A particle in a polyiamond of 16 triangles

·· ▲A ·· ▲B ·· ▲C ▼D ▲E
·· ▼F ▲G ▼H ▲I ▼J ·· ··
▼K ▲L ▼M ▲N ▼O ·· ·· ··
·· ·· ·· ▼P ·· ·· ·· ··

These equilateral triangles of side 1 are joined along their common edges. Bound the lowest eigenvalue λ₁ of the continuum −∇² with hard walls. Then enclose the next levels.

Bounds are rounded outwards (lower ones down, upper ones up), and the tabulated levels μ are rounded down. Gaps and ratios come from the printed bounds.

The area is 4√3, so Faber–Krahn gives λ₁ ≥ 2.622. Along the three lattice directions, chord lengths ℓ are at most (4, 3, 3) in N; (3, 3, 3) in G and M; (4, 3, 2) in I and O. Each chord costs at least π²/ℓ², |∇ψ|² is 2/3 of the three squared derivatives' sum, and no triangle, listed or not, has a smaller Σ1/ℓ² than the first, so λ₁ ≥ (2π²/3)(1/16 + 1/9 + 1/9) ≥ 1.873.

Crouzeix–Raviart functions are linear on each triangle and match only at edge midpoints. Their lowest level μ obeys μu = 16u − 4s, where s sums u over the other edges of an edge's two triangles. By Collatz–Wielandt, the largest s/u for any positive u on the 16 inner edges bounds μ from below:

edge | u | s | s/u ≤
AF | 19 | 60 | 3.158
BH | 50 | 85 + 74 = 159 | 3.180
CD | 6 | 17 + 2 = 19 | 3.167
CJ | 17 | 6 + 46 = 52 | 3.059
DE | 2 | 6 | 3.000
FG | 60 | 19 + 85 + 87 = 191 | 3.184
GH | 85 | 50 + 60 + 87 + 74 = 271 | 3.189
GM | 87 | 60 + 85 + 57 + 75 = 277 | 3.184
HI | 74 | 50 + 85 + 46 + 55 = 236 | 3.190
IJ | 46 | 17 + 74 + 55 = 146 | 3.174
IO | 55 | 74 + 46 + 54 = 174 | 3.164
KL | 18 | 57 | 3.167
LM | 57 | 87 + 18 + 75 = 180 | 3.158
MN | 75 | 87 + 57 + 54 + 41 = 239 | 3.187
NO | 54 | 55 + 75 + 41 = 171 | 3.167
NP | 41 | 75 + 54 = 129 | 3.147

So μ ≥ 16 − 4×118/37 = 120/37, from HI. Liu's bound 1/λ₁ ≤ 1/μ + (0.1893h)² allows for what such functions miss on triangles of side h. With h = 1 it gives λ₁ ≥ 2.905. From above, take a continuous piecewise linear ψ with these values on the lattice with h = 1/2, where dots lie on the wall:

         ·       ·       ·   ·   ·
       ·   ·   ·   ·   ·   0   0   ·
     ·   2   ·   6   ·   2   ·   ·   ·
       ·   7  14  13   6   ·
 ·   ·   ·  14  18  11   ·
   ·   2   7  13  11   ·
     ·   ·   ·   6   ·
               ·   ·
                 ·

With Σψ² = 1514 and Σψψ′ = 3210 over neighbouring pairs, λ₁ ≤ 32(4542 − 3210)/(4542 + 3210) ≤ 5.499. On finer meshes, the same two methods give:

h | edges | μ | lower | upper | gap/upper | time
1/2 | 80 | 4.0748 | 3.931 | 5.485 | 28% | 9 ms
1/4 | 352 | 4.397 | 4.354 | 4.896 | 11% | 20 ms
1/8 | 1472 | 4.5248 | 4.513 | 4.717 | 4.3% | 30 ms
1/16 | 6016 | 4.576 | 4.573 | 4.654 | 1.7% | 0.5 s (also bounding λ₂ to λ₉)

The finest mesh also proves λ₂ ≥ ρ = 10.2. For a normalized trial state u of energy Λ < ρ and a field σ with div σ = −Λu, let η² = ∫|σ − ∇u|². Lehmann–Goerisch gives 1/λ₁ ≤ 1/Λ + ρη²/(Λ²(ρ − Λ)).

degree | triangles | η² | lower | upper Λ | gap/upper | time
2 | 64 | 0.142 | 4.46 | 4.72 | 5.5% | 10 ms
4 | 64 | 0.037 | 4.569 | 4.636 | 1.4% | 20 ms
2 | 172, graded | 0.022 | 4.592 | 4.6324 | 0.87% | 20 ms
4 | 280, graded | 0.000175 | 4.61271 | 4.613034 | 0.0070% | 50 ms

With λ₆ ≥ 19 and five trial states of degree 4, the matrix form of the same bound gives:

level | Liu, h = 1/16 | lower | upper | upper over λ₁'s
2 | 10.26 | 10.3634 | 10.3653 | 2.25
3 | 11.63 | 11.7292 | 11.7313 | 2.54
4 | 14.30 | 14.3991 | 14.4012 | 3.12
5 | 16.80 | 16.9307 | 16.9386 | 3.67